A particle in a polyomino of 13 squares with three partitions

· A B · ·
· C D E ·
F G H I J
K L M · ·

A to M are unit squares. Walls of zero thickness stand between A and C, between D and H and between E and I. Bound the lowest eigenvalue λ of the continuum −∇² in the lettered region, with ψ = 0 on its walls. Where is the coarse lower bound's slack?

Bounds are rounded outwards (lower ones down, upper ones up). Gaps come from the printed bounds.

Enlarging the region lowers λ, so the enclosing 5×4 box gives λ ≥ π²(1/25 + 1/16) ≥ 1.011. Rounding it into a disc of the same area 13 also lowers it (Faber–Krahn), so λ ≥ 2.4048²π/13 ≥ 1.397. Along a wall-to-wall chord of length ℓ, the kinetic energy is at least π²/ℓ² per unit probability. Summed over the axis-parallel chords through a point, 1/ℓ² is 1/25 + 1/9 = 34/225 in G; 1/9 + 1/9 = 2/9 in C and L; 1/25 + 1/4 = 29/100 in F and H; 1/9 + 1/4 = 13/36 in D, K and M; 1/4 + 1/4 = 1/2 in B; 1/25 + 1 = 26/25 in I and J; and no less in A and E. So λ ≥ 34π²/225 ≥ 1.491.

The inscribed 3×2 rectangle FGHKLM gives λ ≤ 13π²/36 ≤ 3.565. A better trial state mixes the normalized ground states of three rectangles, each extended by zero: u₁ on FGHKLM (3×2, level 3.565), u₂ on FGHIJ (5×1, level 10.27) and u₃ on CGL (1×3, level 10.97). Where they overlap, (∫uᵢuⱼ, ∫∇uᵢ·∇uⱼ) is (0.439, 1.26) for u₁u₂; (0.580, 1.28) for u₁u₃; (0.326, 0.488) for u₂u₃. These are rounded to the safe side, and ψ = 20u₁ + u₂ + 2u₃ has ∫ψ² ≥ 470.264 and ∫|∇ψ|² ≤ 1634.902, so λ ≤ 3.477.

Hersch's method gives each shared edge its own number p, and adds p∫ψ² over that edge to the energy on one side and −p∫ψ² on the other, which changes nothing in total. Each square then separates into intervals with these Robin coefficients at their ends (∞ at walls), and λ is at least the lowest square's level. The table gives each interval's two coefficients and its ground state, with rounded constants and coordinates measured within the square, and adds up the exact levels, each rounded down.

square | x ends: ground state | y ends: ground state | level ≥
A | (∞, −2.6): sinh(2.57x) | (∞, ∞): sin(πy) | −6.604 + 9.869 = 3.265
B | (2.6, ∞): sin(2.40(1−x)) | (−1.8, ∞): sinh(1.68(1−y)) | 5.744 − 2.819 = 2.925
C | (∞, 1.5): sin(2.17x) | (−1.5, ∞): sinh(1.29(1−y)) | 4.728 − 1.659 = 3.069
D | (−1.5, 2.6): sinh(1.45(1−x) + 0.63) | (∞, 1.8): sin(2.25y) | −2.116 + 5.046 = 2.930
E | (−2.6, ∞): sinh(2.57(1−x)) | (∞, ∞): sin(πy) | −6.604 + 9.869 = 3.265
F | (∞, −1.1): sinh(0.553x) | (0.4, ∞): sin(1.79(1−y)) | −0.307 + 3.206 = 2.899
G | (1.1, 0.9): cos(1.30x − 0.70) | (0.2, 1.5): cos(1.11y − 0.18) | 1.701 + 1.234 = 2.935
H | (−0.9, 2.6): sinh(0.642(1−x) + 0.25) | (0.5, ∞): sin(1.84(1−y)) | −0.413 + 3.373 = 2.960
I | (−2.6, 2.6): exp(−2.6x) | (∞, ∞): sin(πy) | −6.760 + 9.869 = 3.109
J | (−2.6, ∞): sinh(2.57(1−x)) | (∞, ∞): sin(πy) | −6.604 + 9.869 = 3.265
K | (∞, −0.5): sin(1.17x) | (∞, −0.4): sin(1.26y) | 1.358 + 1.598 = 2.956
L | (0.5, 0.4): cos(0.914x − 0.50) | (∞, −0.2): sin(1.43y) | 0.834 + 2.050 = 2.884
M | (−0.4, ∞): sin(1.26(1−x)) | (∞, −0.5): sin(1.17y) | 1.598 + 1.358 = 2.956

Hence λ ≥ 2.884, set by L. Subdividing tightens this. Each row below uses the optimal p on its grid for the lower bound, and Rayleigh–Ritz with piecewise biquadratic functions for the upper one. Graded parts grow as 1:3:5:… from both ends.

parts per side | numbers p | functions | lower | upper | gap/upper | time
1 | 14 | 29 | 2.936 | 3.253 | 9.7% | 10 ms
2 equal | 80 | 161 | 3.036 | 3.213 | 5.5% | 20 ms
4 equal | 368 | 737 | 3.104 | 3.196 | 2.9% | 50 ms
8 equal | 1568 | 3137 | 3.142 | 3.187 | 1.4% | 0.2 s
8 graded | 1568 | 3137 | 3.162 | 3.182 | 0.63% | 0.2 s
16 graded | 6464 | 12929 | 3.1740 | 3.1800 | 0.19% | 0.8 s

The certificate's 2.884 closes 82% of the gap between the chords' 1.491 and the upper bound 3.1800.

With undivided squares, the best p makes all 13 levels equal, and their Lagrange multipliers act as probabilities. On the best trial state the 13 inequalities have a total slack of 3.1800 − 2.936 ≈ 0.24. The shares, uncertified, are:

square | multiplier | trial probability | slack
G | 37.5% | 35.8% | 58.2%
L | 20.9% | 25.2% | 0.5%
H | 11.9% | 11.7% | 12.2%
F | 8.5% | 8.9% | 4.1%
M | 8.0% | 8.8% | 2.0%
K | 6.5% | 7.5% | 0.6%
C | 4.5% | 1.7% | 16.0%
I | 0.3% | 0.2% | 1.2%
D | 1.5% | 0.2% | 5.1%
the other four together | 0.4% | <0.1% | 0.1%